Density-matrix conditions for a 10-site piece of the triangular lattice in the extended Hubbard model

The sites, with one orbital each, lie on a triangular grid:

 1
   2   3       4
 5   6   7   8   9
      10

The 14 nearest-neighbour bonds are 1–2–3, 5–6–7–8–9, 2–5, 2–6, 3–6, 3–7, 4–8, 4–9, 6–10 and 7–10. The Hamiltonian is H = −t Σ hᵢⱼ + U Σ nᵢ↑nᵢ↓ + V Σ (nᵢ − 1)(nⱼ − 1), where hᵢⱼ = Σσ (c†ᵢσ cⱼσ + h.c.) hops along a bond. Here t = 1, U = 2 and V = 0.5 on the bonds, so energies are in units of t.

We bound E₀, the lowest energy of this finite lattice model with five electrons and any spin, by minimizing ⟨H⟩ under conditions that every two-electron density matrix obeys. The dual solutions are verified in interval arithmetic.

Bounds are rounded outwards (lower ones down, upper ones up). Gaps, gains and their percentages come from the printed numbers, and those marked ≤ are rounded up.

The one-electron levels are −3.341, −2.115, −1.207, −0.222, 0, 0.587, 1, 1.532, 1.703 and 2.065, so five free electrons leave an open shell, with one in the orbital at −1.207. The best determinant found gives E₀ ≤ −10.2120 and a Lanczos vector of spin 1/2 over 5400 determinants gives E₀ ≤ −10.3497, a correlation energy of 0.1377.

Averaged over spin rotations and the symmetry (4↔9), the one- and two-electron density matrices have 1883 distinct entries, which fix ⟨H⟩ and are tied by ⟨Σnᵢ⟩ = 5 and ⟨c†c(Σnᵢ − 5)⟩ = 0. Condition D asks for ⟨A†A⟩ ≥ 0 for every combination A of products cc, which gives blocks of 55 singlet and 45 triplet pairs. Alone, it lets all 10 electron pairs take the ground state of two electrons with the one-body terms divided by 4, after the products of charges are expanded. That energy is at least −2.1858 for a singlet and −2.1222 for a triplet, so E₀ ≥ 7 + 10×(−2.1858) = −14.8580. This puts 4.34 electrons in one orbital.

Q does the same for c†c†, and G for c†c less a constant, with 100 charge and 100 spin operators. T1 and T2 ask for ⟨A†A + AA†⟩ ≥ 0 with A made of ccc or of c†cc, in which three-electron terms cancel. Here their terms lie on at most two sites or on one of the 22 connected triples. Symmetry splits the blocks further.

conditions | largest block | seconds | E₀ ≥ | gap/correlation energy
DQ | 46 | 4.0 | −10.621 | 197%
DG | 82 | 4.9 | −10.3955 | 33%
DQG | 82 | 5.6 | −10.3823 | 24%
DQG + T1 | 114 | 7.1 | −10.3819 | 23%
DQG + T2 terms within a bond | 84 | 6.7 | −10.3823 | 24%
DQG + T2 terms on any two sites | 228 | 8.9 | −10.3788 | 21%
DQG + T1 + T2 | 351 | 26 | −10.3663 | 12%

The optima found violate the missing conditions by these lowest eigenvalues, for A with a unit vector of coefficients over distinct products of spin orbitals.

optimum | Q (singlet, triplet) | G (charge, spin) | T1 (spin ½, 3/2) | T2 (spin ½, 3/2)
D | −1.4, −1.4 | −1.9, −6.5 | −1.3, −1.1 | −4.6, −4.6
DQ | imposed | −0.077, −0.032 | −0.018, −0.00041 | −0.060, −0.041
DG | −0.062, ≥ 0 | imposed | −0.020, ≥ 0 | −0.021, −0.0026
DQG | imposed | imposed | −0.00077, ≥ 0 | −0.0021, −0.0027
DQG + T1 | imposed | imposed | imposed | −0.0020, −0.0027

A most violated T2 operator at the DQG optimum has 0%, 72% and 28% of its weight on one, two and three sites. Of the 0.0160 that T1 and T2 gain together, T1 alone brings 3% and T2 within bonds 0%. Taking one block out of DQG lowers its unrounded bound by 0.097 for G's charge block, 0.072 for D's singlets, 0.062 for G's spin block, 0.013 for Q's singlets and 0.012 for D's triplets, and by under 0.001 for Q's triplets. Some of the uncertified optimal moments compare with the symmetry-averaged trial state's as follows.

moment | DQ | DQG | all five | trial state
⟨n₁⟩ | 0.168 | 0.167 | 0.169 | 0.167
⟨n₂⟩ | 0.738 | 0.749 | 0.747 | 0.747
⟨n₃⟩ | 0.334 | 0.320 | 0.319 | 0.318
⟨n₄⟩ | 0.553 | 0.558 | 0.560 | 0.564
⟨n₅⟩ | 0.279 | 0.270 | 0.270 | 0.268
⟨n₁↑n₁↓⟩ | 0.0004 | 0.001 | 0.001 | 0.002
⟨n₂↑n₂↓⟩ | 0.066 | 0.093 | 0.095 | 0.096
⟨n₃↑n₃↓⟩ | 0.006 | 0.015 | 0.017 | 0.018
⟨n₄↑n₄↓⟩ | 0.030 | 0.051 | 0.052 | 0.054
⟨n₅↑n₅↓⟩ | 0.003 | 0.009 | 0.010 | 0.011
⟨h₁₂⟩ | 0.637 | 0.651 | 0.652 | 0.649
⟨h₂₃⟩ | 0.678 | 0.672 | 0.671 | 0.671
⟨h₂₅⟩ | 0.881 | 0.882 | 0.881 | 0.880
⟨h₂₆⟩ | 0.913 | 0.915 | 0.916 | 0.917
⟨h₃₆⟩ | 0.924 | 0.925 | 0.925 | 0.926
⟨S₁·S₂⟩ | −0.027 | −0.024 | −0.026 | −0.025
⟨S₂·S₃⟩ | −0.059 | −0.050 | −0.048 | −0.047
⟨S₂·S₅⟩ | −0.089 | −0.075 | −0.075 | −0.073
⟨S₂·S₆⟩ | −0.139 | −0.102 | −0.099 | −0.098
natural occupation 2 | 1.969 | 1.974 | 1.976 | 1.978
natural occupation 3 | 0.967 | 0.991 | 0.993 | 0.997
natural occupation 4 | 0.022 | 0.016 | 0.015 | 0.014

As the electron number N varies, the first three rungs give these lower bounds.

N | best determinant | trial spin | E₀ ≤ | DQ | DG | DQG | last gap/correlation energy
2 | −2.80471 | 0 | −2.85499 | −2.85500 | −2.85500 | −2.85500 | ≤0.02%
3 | −6.0140 | 1/2 | −6.0681 | −6.120 | −6.0736 | −6.0722 | 7.6%
4 | −8.4977 | 0 | −8.6322 | −8.777 | −8.6486 | −8.6412 | 6.7%
5 | −10.2120 | 1/2 | −10.3497 | −10.621 | −10.3955 | −10.3823 | 24%
6 | −11.493 | 0 | −11.701 | −12.061 | −11.732 | −11.727 | 13%
7 | −11.590 | 1/2 | −11.847 | −12.504 | −11.958 | −11.948 | 39%